Weighted cluster bounds for the symmetric periodic Anderson model on the square lattice at n = 2

Spin-½ electrons move on an infinite two-dimensional lattice. Each site i also has a second orbital, labelled i′. The bond vectors, in the lattice basis, are (1,0), (0,1). Each site has four bonds.

  H = −Σ_bonds t T_ij + Σ_sites [(U₂/2) q_i′² − v T_ii′],

with T_ij = Σ_σ (c†_iσ c_jσ + h.c.) and q_i = n_i − 1. Here t = 1, U₂ = 2 and v = 1.5. There are n = 2 electrons per site, and e is the ground-state energy per site. How well do clusters of 2 to 4 sites, and stars, bound e from below?

Bounds are rounded outwards (lower ones down, upper ones up), and levels are rounded down unless marked “about”. Unless stated otherwise, gaps and percentages come from the printed numbers.

Single bonds. Sharing each site's terms equally among its bonds writes H as a sum of two-site operators h.
  2 per cell: h = −T_12 − 0.375(T_11′ + T_22′) + 0.25(q_1′² + q_2′²). With N = 0 to 8 electrons the lowest levels are 0.5, −0.125 − 0.375√2 ≥ −0.6554, −1.8066, −2.1368, −2.3244, −2.1368, −1.8066, −0.125 − 0.375√2 ≥ −0.6554 and 0.5.
The minima add, so e ≥ 2 × (−2.3244) = −4.6488.

Stars. Give each site its own terms and half of each of its bonds. Its neighbours then enter through a single orbital 2, with hopping ½√(Σt²).
  Σt² = 4 × 1², so h = −T_12 − 1.5 T_11′ + q_1′², with lowest levels 1, −1.2479, −3.1144, −3.2093, −3.1144, −1.2479 and 1 for N = 0 to 6.
So e ≥ −3.2093.

Upper bounds come from trial states. Uncorrelated sites, filled at random so as to minimize just the on-site terms, have energy about −2.5414. A Hartree–Fock state with no appreciable local spins and about equal densities on all sites gives e ≤ −3.0578. Separate strips holding 4/5 of the bonds, in matrix-product states of bond dimension 120, give e ≤ −2.9989. A gap is the distance from a lower bound to −3.0578, relative to the energy −2.5414 + 3.0578 = 0.5164 gained over the uncorrelated sites.

Anderson's clusters. Averaging a ground state over the lattice's symmetries keeps its energy and gives equivalent terms equal means. So if a cluster operator h has the same total coefficient, for each type of term, as one cell of H, then e = ⟨h⟩, which is at least the lowest level λ of h over all sectors of particle number and Sᶻ. Particle–hole symmetry makes a chemical potential unnecessary. A cluster's means refer to the lowest state of h, or to a mixture if there are several. The table gives the lower bound on e when each total is shared equally, and when the shares are optimized. Sites are named by position, so 10 is the site at (1,0).
row | sites | shape | bonds | largest sector | equal weights | optimized | gap | seconds
(a) | 00 01 10 | path | 2 | 400 | −4.0591 | −3.7838 | 141% | 0.2
(b) | 00 01 10 11 | 4-ring | 4 | 4900 | −3.5669 | −3.5669 | 99% | 1
(c) | 00 01 02 11 | star | 3 | 4900 | −3.8334 | −3.4115 | 68% | 10
At equal size, optimized (c) beats (b) despite having fewer bonds. No row reaches the star bound.

Number the sites as listed, from 1. Row (a) has bonds 12 13. In its certificate, h is the sum over rows of the coefficient times the average of the operators.
operators | equal share | mean at equal shares (uncertified) | optimized coefficient, rounded
T_ii′, total −1.5:
  T_11′ | 1/3 | 1.01 | −1.42
  T_22′, T_33′ | 2/3 | 1.49 | −0.08
q_i′², total 1:
  q_1′² | 1/3 | 0.26 | 0.94
  q_2′², q_3′² | 2/3 | 0.35 | 0.06
The terms that leave no choice add −2(T_12 + T_13)/2.
With 0, 1, 2, … electrons the lowest levels are about 1.00, −1.32, −3.42, −3.65, −3.71, −3.762, −3.784, −3.762, −3.71, −3.65, −3.42, −1.32, 1.00. The proved minimum gives e ≥ −3.7838. Equal weights let ⟨T_22′⟩ exceed ⟨T_11′⟩ by 0.48, and the optimum brings both to about 1.24.

Reweighting (a) gains 0.2753, or 27% of its gap at equal weights. By the unrounded bounds of separate runs, reweighting only T_ii′ gives 77% of that gain and only q_i′² gives 4%.

The gap 0.7260 of (a) splits among the terms of H by the difference of their uncertified means:
term | coefficient per site | mean in the bound | in the best trial state | part of the gap
T_ii′ | −1.5 | 1.245 | 1.728 | −0.725
T_ij | −2 | 1.095 | 0.483 | 1.224
q_i′² | 1 | 0.273 | 0.500 | 0.227

Result: −3.2093 ≤ e ≤ −3.0578, a gap of 29%. The lower bound comes from the stars, as worked above.